NH₃⁹⁺ as a butterfly: a lower bound from the local energy, built term by term

An electron moves around these fixed nuclei, with positions (x, y, z) in bohr:
  1: charge 7 at (0, 0.002, −0.001)
  2: charge 1 at (0, −0.278, −0.001)
  3: charge 1 at (0.21, −0.138, 0.125)
  4: charge 1 at (−0.21, −0.138, 0.125)
E is the ground-state energy. In atomic units, without the constant repulsion between the nuclei, H = −∇²/2 + V, where V is the sum over the nuclei of −(charge)/(distance from the nucleus). Write Δ for ∇².
A variational calculation with many Gaussians gives E ≈ −34.877 (computed). The task is to prove a lower bound without a basis set.

Terms that are alike share a coefficient, and are written as sums:
  Σ is over all the nuclei
  Σ_A is over nucleus 1
  Σ_B is over nucleus 2
  Σ_C is over nuclei 3 and 4
  Σ_K is over the pair (1, 2), 0.28 apart
  Σ_L is over the pairs (1, 3) and (1, 4), 0.28 apart
  Σ_M is over the pairs (2, 3) and (2, 4), 0.28 apart
  Σ_T is over the triples (1, 2, 3) and (1, 2, 4)
Inside a sum, a, b and d are the electron's distances from the first, second and third nucleus. So |∇a| = 1 and Δa = 2/a, and c = ∇a·∇b is the cosine of the angle between the directions to the two nuclei. Also r² = x² + y² + z².

The local energy of φ = exp(−S) is
  W = Hφ/φ = V + ΔS/2 − |∇S|²/2.
For any state ψ, integration by parts gives ⟨ψ|H − W|ψ⟩ = ∫|∇ψ − ψ∇φ/φ|²/2 ≥ 0, so E ≥ inf W (Barta's inequality). Here S must be finite inside the region. It may have cusps, but no kink across a surface, which would add a delta function to W. W is concave in the coefficients of S, so optimizing them is a convex problem with one constraint for each configuration, and only a few constraints are active. Adding a multiple of f to S changes W at the rate Δf/2 − ∇S·∇f. It can raise the best bound by at most its coefficient times the sum of these rates, weighted by the active constraints' Lagrange multipliers. Limits are for ε → 0⁺. Where W diverges, the constraint is that its leading coefficient is not negative, and the rates are those of that coefficient. The rates use the printed coefficients. Multipliers and optimized values are only computed. The multipliers add up to 1, apart from those where W diverges, and negligible ones are left out. “Proved” means that W ≥ the bound was verified for all configurations by interval arithmetic on boxes, with 1/r as a coordinate far away, and with each pole bounded through its coefficient. Proved bounds are rounded down, and the gaps and their percentages come from the bounds and E as printed.

Start with S = α Σ_A(a) + β Σ_B(a) + γ Σ_C(a), a product of orbitals on all the nuclei. W's poles at the nuclei must not be negative, so α ≥ 7, β ≥ 1 and γ ≥ 1. But far away all the ∇a are parallel, so |∇S|² tends to at least 100, and the best bound is only −50. S needs each cusp only near its own nucleus.

Each new term comes from a scan of simple ones, with additive constants sized from the variational calculation. Every candidate in turn is added, with all the coefficients roughly optimized, and one is picked by how close its bound comes to the computed E, with a penalty for a long formula. The other candidates shown are sampled afterwards, favouring those that gain, but leaving out any that beat it or nearly tie. Pairs of the candidates shown are tried too, though some may be skipped. A pair is kept only if it looks clearly better than those tried that include the term picked and have no tiny coefficient. The search also tries dropping a term that it added earlier. These tries are reported only when they are adopted.

Round 1. About 310 candidates are tried for a term δf, including these:
  f = ln(2 Σ_A(exp(−8a)) + Σ_B(exp(−8a)) + Σ_C(exp(−8a))).
  f = Σ_M(ab/(0.2 + a + b)), Δf = Σ_M(2a/(b(0.2 + a + b)) + 2b/(a(0.2 + a + b)) + 2c/(0.2 + a + b) − 2a(2 + c)/(0.2 + a + b)² − 2b(2 + c)/(0.2 + a + b)² + 4ab(1 + c)/(0.2 + a + b)³).
  f = Σ_K(ln(0.1 + (a − b)²)), Δf = Σ_K(4(a − b)/(a(0.1 + (a − b)²)) − 4(a − b)/(b(0.1 + (a − b)²)) + 4(1 − c)/(0.1 + (a − b)²) + 8(a − b)²(c − 1)/(0.1 + (a − b)²)²).
  f = ln(10 Σ_A(exp(−4a)) + Σ_B(exp(−4a)) + Σ_C(exp(−4a))).
  f = Σ_M(ab/(0.5 + a + b)), Δf = Σ_M(2a/(b(0.5 + a + b)) + 2b/(a(0.5 + a + b)) + 2c/(0.5 + a + b) − 2a(2 + c)/(0.5 + a + b)² − 2b(2 + c)/(0.5 + a + b)² + 4ab(1 + c)/(0.5 + a + b)³).
With all the coefficients optimized again:
  f | best δ | bound
  ln(2 Σ_A(exp(−8a)) + Σ_B(exp(−8a)) + Σ_C(exp(−8a))) | −0.21 | −36.1
  Σ_M(ab/(0.2 + a + b)) | 1.9 | −40.6
  Σ_K(ln(0.1 + (a − b)²)) | −0.21 | −40.6
  ln(10 Σ_A(exp(−4a)) + Σ_B(exp(−4a)) + Σ_C(exp(−4a))) | −1.2 | −35.5
  Σ_M(ab/(0.5 + a + b)) | 2.8 | −40.6
Keep ln(10 Σ_A(exp(−4a)) + Σ_B(exp(−4a)) + Σ_C(exp(−4a))), so that S = α Σ_A(a) + β Σ_B(a) + γ Σ_C(a) + δ ln(10 Σ_A(exp(−4a)) + Σ_B(exp(−4a)) + Σ_C(exp(−4a))).
With δ = −1.2, γ = 0.1, β = 0.1 and α = 2.73, E ≥ −35.54 is proved, which leaves a gap of 0.66 to the computed E.
At the optimum, the active constraints are:
  (1) (0, −0.15, 0.17), 0.21 from nucleus 2: multiplier 0.49
  (2) (0, 0.06, −0.08), 0.098 from nucleus 1: multiplier 0.48
  (3) (0, −0.02, −0.13), 0.13 from nucleus 1: multiplier 0.03

Round 2. About 300 candidates are tried for a term ηf, including these:
  f = x²y²/(0.1 + r²)³, Δf = 2x²/(0.1 + r²)³ + 2y²/(0.1 + r²)³ − 66x²y²/(0.1 + r²)⁴ + 48r²x²y²/(0.1 + r²)⁵.
  f = ln(Σ(exp(−15a))), for which, with m for the sum, ∇m = Σ((−15 exp(−15a))∇a), Δm = Σ((225 − 30/a) exp(−15a)) and Δf = Δm/m − |∇m|²/m².
  f = Σ_A(ln(0.5 + a)), Δf = Σ_A(2/(a(0.5 + a)) − 1/(0.5 + a)²).
  f = Σ_T(abd/(a + b + d)³).
  f = ln(Σ(1/(0.3 + a)²)), for which, with m for the sum, ∇m = Σ((−2/(0.3 + a)³)∇a), Δm = Σ(6/(0.3 + a)⁴ − 4/(a(0.3 + a)³)) and Δf = Δm/m − |∇m|²/m².
  f = Σ_L(ln(a + b)), Δf = Σ_L(2/(a(a + b)) + 2/(b(a + b)) − 2(1 + c)/(a + b)²).
With all the coefficients optimized again:
  f | rates at (1), (2), (3) | weighted sum | best η | bound
  x²y²/(0.1 + r²)³ | 6.5, 2.7, 0.25 | 4.5 | 0.0082 | −35.49
  ln(Σ(exp(−15a))) | 57, −30, 14 | 14 | 0.0054 | −35.46
  Σ_A(ln(0.5 + a)) | −4.1, 2.8, −0.89 | −0.69 | −0.27 | −35.37
  Σ_T(abd/(a + b + d)³) | −1.2, −0.35, −0.92 | −0.78 | −0.13 | −35.43
  ln(Σ(1/(0.3 + a)²)) | 2.2, 5.1, 7.8 | 3.8 | 0.078 | −35.31
  Σ_L(ln(a + b)) | −7.5, −21, −23 | −14 | −0.031 | −35.13
Keep Σ_L(ln(a + b)), so that S = α Σ_A(a) + β Σ_B(a) + γ Σ_C(a) + δ ln(10 Σ_A(exp(−4a)) + Σ_B(exp(−4a)) + Σ_C(exp(−4a))) + η Σ_L(ln(a + b)).
With η = −0.03, δ = −1.19, γ = 0.173, β = 0.11 and α = 2.876, E ≥ −35.14 is proved, which leaves a gap of 0.26.
At the optimum, the active constraints are:
  (1) (0.09, −0.03, 0.06), 0.11 from nucleus 1: multiplier 0.37
  (2) (0, 0.09, −0.06), 0.11 from nucleus 1: multiplier 0.24
  (3) (0, −0.07, −0.19), 0.20 from nucleus 1: multiplier 0.22
  (4) (0, −0.39, 0.03), 0.12 from nucleus 2: multiplier 0.17
  (5) (ε, 0.002, −0.001), on nucleus 1: εW → α − 3.65δ + 7.09η − 7 (to three digits), multiplier 0.12

Round 3. About 290 candidates are tried for a term ζf, including these:
  f = ln(Σ(1/(1 + a))), for which, with m for the sum, ∇m = Σ((−1/(1 + a)²)∇a), Δm = Σ(2/(1 + a)³ − 2/(a(1 + a)²)) and Δf = Δm/m − |∇m|²/m².
  f = Σ_K(ln(a + b)), Δf = Σ_K(2/(a(a + b)) + 2/(b(a + b)) − 2(1 + c)/(a + b)²).
  f = ln(Σ_A(exp(−8a)) + 0.03 Σ_B(exp(−8a)) + Σ_C(exp(−8a))).
  f = ln(Σ_A(exp(−8a)) + Σ_B(exp(−8a)) + 0.03 Σ_C(exp(−8a))).
  f = Σ_M(ln(0.01 + (a − b)²)), Δf = Σ_M(4(a − b)/(a(0.01 + (a − b)²)) − 4(a − b)/(b(0.01 + (a − b)²)) + 4(1 − c)/(0.01 + (a − b)²) + 8(a − b)²(c − 1)/(0.01 + (a − b)²)²).
With all the coefficients optimized again:
  f | rates at (1), (2), (3), (4), (5) | weighted sum | best ζ | bound
  ln(Σ(1/(1 + a))) | −2.8, 1.9, 1.9, 1.8, −0.30 | 0.11 | 0.40 | −35.088
  Σ_K(ln(a + b)) | 4.1, −14, −11, −15, 3.6 | −6.4 | −0.022 | −35.052
  ln(Σ_A(exp(−8a)) + 0.03 Σ_B(exp(−8a)) + Σ_C(exp(−8a))) | −13, −2.7, 26, 33, −6.6 | 5.1 | 0.0061 | −35.113
  ln(Σ_A(exp(−8a)) + Σ_B(exp(−8a)) + 0.03 Σ_C(exp(−8a))) | −8.0, −7.8, 22, −3.8, −7.2 | −1.5 | −0.0086 | −35.125
  Σ_M(ln(0.01 + (a − b)²)) | −81, 110, −65, −71, 0 | −30 | no gain (meaning under about 1% of what is left to gain)
Keep Σ_K(ln(a + b)), so that S = α Σ_A(a) + β Σ_B(a) + γ Σ_C(a) + δ ln(10 Σ_A(exp(−4a)) + Σ_B(exp(−4a)) + Σ_C(exp(−4a))) + η Σ_L(ln(a + b)) + ζ Σ_K(ln(a + b)).
With ζ = −0.022, η = −0.025, δ = −1.2, γ = 0.158, β = 0.154 and α = 2.882, E ≥ −35.058 is proved, which leaves a gap of 0.18.
At the optimum, the active constraints are:
  (1) (0.07, −0.07, −0.19), 0.21 from nucleus 1: multiplier 0.35
  (2) (0, −0.18, 0.21), 0.23 from nuclei 2, 3 and 4: multiplier 0.29
  (3) (0, −0.02, 0.22), 0.22 from nucleus 1: multiplier 0.29
  (4) (0, −0.11, 0.06), 0.13 from nucleus 1: multiplier 0.04
  (5) (0, −0.13, 0.19), 0.22 from nuclei 3 and 4: multiplier 0.03
  (6) (ε, 0.002, −0.001), on nucleus 1: εW → α − 3.65δ + 7.09η + 3.57ζ − 7 (to three digits), multiplier 2.8

Round 4. About 290 candidates are tried for a term κf, including these:
  f = ln(0.7 Σ_A(exp(−15a)) + Σ_B(exp(−15a)) + Σ_C(exp(−15a))).
  f = Σ_L(ab/(0.5 + a + b)), Δf = Σ_L(2a/(b(0.5 + a + b)) + 2b/(a(0.5 + a + b)) + 2c/(0.5 + a + b) − 2a(2 + c)/(0.5 + a + b)² − 2b(2 + c)/(0.5 + a + b)² + 4ab(1 + c)/(0.5 + a + b)³).
  f = Σ_M((a − b)³), Δf = Σ_M(−6a²/b + 30a + 6b²/a − 30b − 12ac + 12bc).
  f = Σ_B(ln(0.05 + a)), Δf = Σ_B(2/(a(0.05 + a)) − 1/(0.05 + a)²).
  f = Σ_L((a − b)³), Δf = Σ_L(−6a²/b + 30a + 6b²/a − 30b − 12ac + 12bc).
  f = ln(Σ_A(exp(−15a)) + 0.7 Σ_B(exp(−15a)) + Σ_C(exp(−15a))).
  f = x²y²/(0.1 + r²)³.
With all the coefficients optimized again:
  f | rates at (1), (2), (3), (4), (5), (6) | weighted sum | best κ | bound
  ln(0.7 Σ_A(exp(−15a)) + Σ_B(exp(−15a)) + Σ_C(exp(−15a))) | 62, 63, 67, 29, 59, −14 | 23 | 0.0023 | −35.013
  Σ_L(ab/(0.5 + a + b)) | −2.3, −0.71, −1.0, 0.92, −0.22, 0.72 | 0.75 | 0.023 | −35.039
  Σ_M((a − b)³) | −0.11, 0.020, 0.29, −0.47, 0.19, 0 | 0.038 | no gain
  Σ_B(ln(0.05 + a)) | −5.0, −3.0, −7.7, 32, −0.76, 0 | −3.6 | −0.0034 | −35.040
  Σ_L((a − b)³) | −0.46, 0.28, −0.33, −1.6, 0.11, 0.48 | 1.1 | 0.025 | −35.034
  ln(Σ_A(exp(−15a)) + 0.7 Σ_B(exp(−15a)) + Σ_C(exp(−15a))) | 59, 68, 67, 33, 64, −14 | 24 | 0.0034 | −35.001
  x²y²/(0.1 + r²)³ | 1.4, 5.9, 0.12, 7.8, 4.7, 0 | 2.7 | 0.0015 | −35.049
Keep ln(Σ_A(exp(−15a)) + 0.7 Σ_B(exp(−15a)) + Σ_C(exp(−15a))), so that S = α Σ_A(a) + β Σ_B(a) + γ Σ_C(a) + δ ln(10 Σ_A(exp(−4a)) + Σ_B(exp(−4a)) + Σ_C(exp(−4a))) + η Σ_L(ln(a + b)) + ζ Σ_K(ln(a + b)) + κ ln(Σ_A(exp(−15a)) + 0.7 Σ_B(exp(−15a)) + Σ_C(exp(−15a))).
With κ = 0.0034, ζ = −0.022, η = −0.024, δ = −1.247, γ = 0.145, β = 0.15 and α = 2.753, E ≥ −35.006 is proved, which leaves a gap of 0.13.
At the optimum, the active constraints are:
  (1) (0, 0.13, 0.09), 0.16 from nucleus 1: multiplier 0.37
  (2) (0, 0.01, −0.17), 0.17 from nucleus 1: multiplier 0.19
  (3) (0, −0.39, 0.06), 0.13 from nucleus 2: multiplier 0.19
  (4) (0, −0.075, 0.039), 0.087 from nucleus 1: multiplier 0.17
  (5) (0.11, −0.1, 0.09), 0.11 from nucleus 3: multiplier 0.08
  (6) (ε, 0.002, −0.001), on nucleus 1: εW → α − 3.65δ + 7.09η + 3.57ζ − 14.4κ − 7 (to three digits), multiplier 0.8

Round 5. About 270 candidates are tried for a term νf, including these:
  f = Σ_L(1/(a + b)), Δf = Σ_L(−2/(a(a + b)²) − 2/(b(a + b)²) + 4(1 + c)/(a + b)³).
  f = Σ_K(1/(a + b)), Δf = Σ_K(−2/(a(a + b)²) − 2/(b(a + b)²) + 4(1 + c)/(a + b)³).
  f = x²y²/(0.1 + r²)³.
  f = Σ_L(ln(0.01 + (a − b)²)), Δf = Σ_L(4(a − b)/(a(0.01 + (a − b)²)) − 4(a − b)/(b(0.01 + (a − b)²)) + 4(1 − c)/(0.01 + (a − b)²) + 8(a − b)²(c − 1)/(0.01 + (a − b)²)²).
With all the coefficients optimized again:
  f | rates at (1), (2), (3), (4), (5), (6) | weighted sum | best ν | bound
  Σ_L(1/(a + b)) | 74, 73, 45, −160, −140, −25 | −8.6 | −0.0032 | −34.990
  Σ_K(1/(a + b)) | 38.3, 37.0, 42.7, −156, 13.0, −12.8 | −6.4 | −0.0090 | −34.969
  x²y²/(0.1 + r²)³ | 8.7, 0.047, 9.1, 4.6, −6.5, 0 | 5.2 | 0.00068 | −34.998
  Σ_L(ln(0.01 + (a − b)²)) | −29, −37, −11, −38, −27, −13 | −39 | −0.000087 | −34.998
Keep Σ_K(1/(a + b)), so that S = α Σ_A(a) + β Σ_B(a) + γ Σ_C(a) + δ ln(10 Σ_A(exp(−4a)) + Σ_B(exp(−4a)) + Σ_C(exp(−4a))) + η Σ_L(ln(a + b)) + ζ Σ_K(ln(a + b)) + κ ln(Σ_A(exp(−15a)) + 0.7 Σ_B(exp(−15a)) + Σ_C(exp(−15a))) + ν Σ_K(1/(a + b)).
With ν = −0.009, κ = 0.0035, ζ = −0.067, η = −0.023, δ = −1.23, γ = 0.147, β = 0.21 and α = 2.857, E ≥ −34.972 is proved, which leaves a gap of 0.095.

In all, S = 2.857 Σ_A(a) + 0.21 Σ_B(a) + 0.147 Σ_C(a) − 1.23 ln(10 Σ_A(exp(−4a)) + Σ_B(exp(−4a)) + Σ_C(exp(−4a))) − 0.023 Σ_L(ln(a + b)) − 0.067 Σ_K(ln(a + b)) + 0.0035 ln(Σ_A(exp(−15a)) + 0.7 Σ_B(exp(−15a)) + Σ_C(exp(−15a))) − 0.009 Σ_K(1/(a + b))
gives E ≥ −34.972. The gap is 0.27% of the binding energy, −E.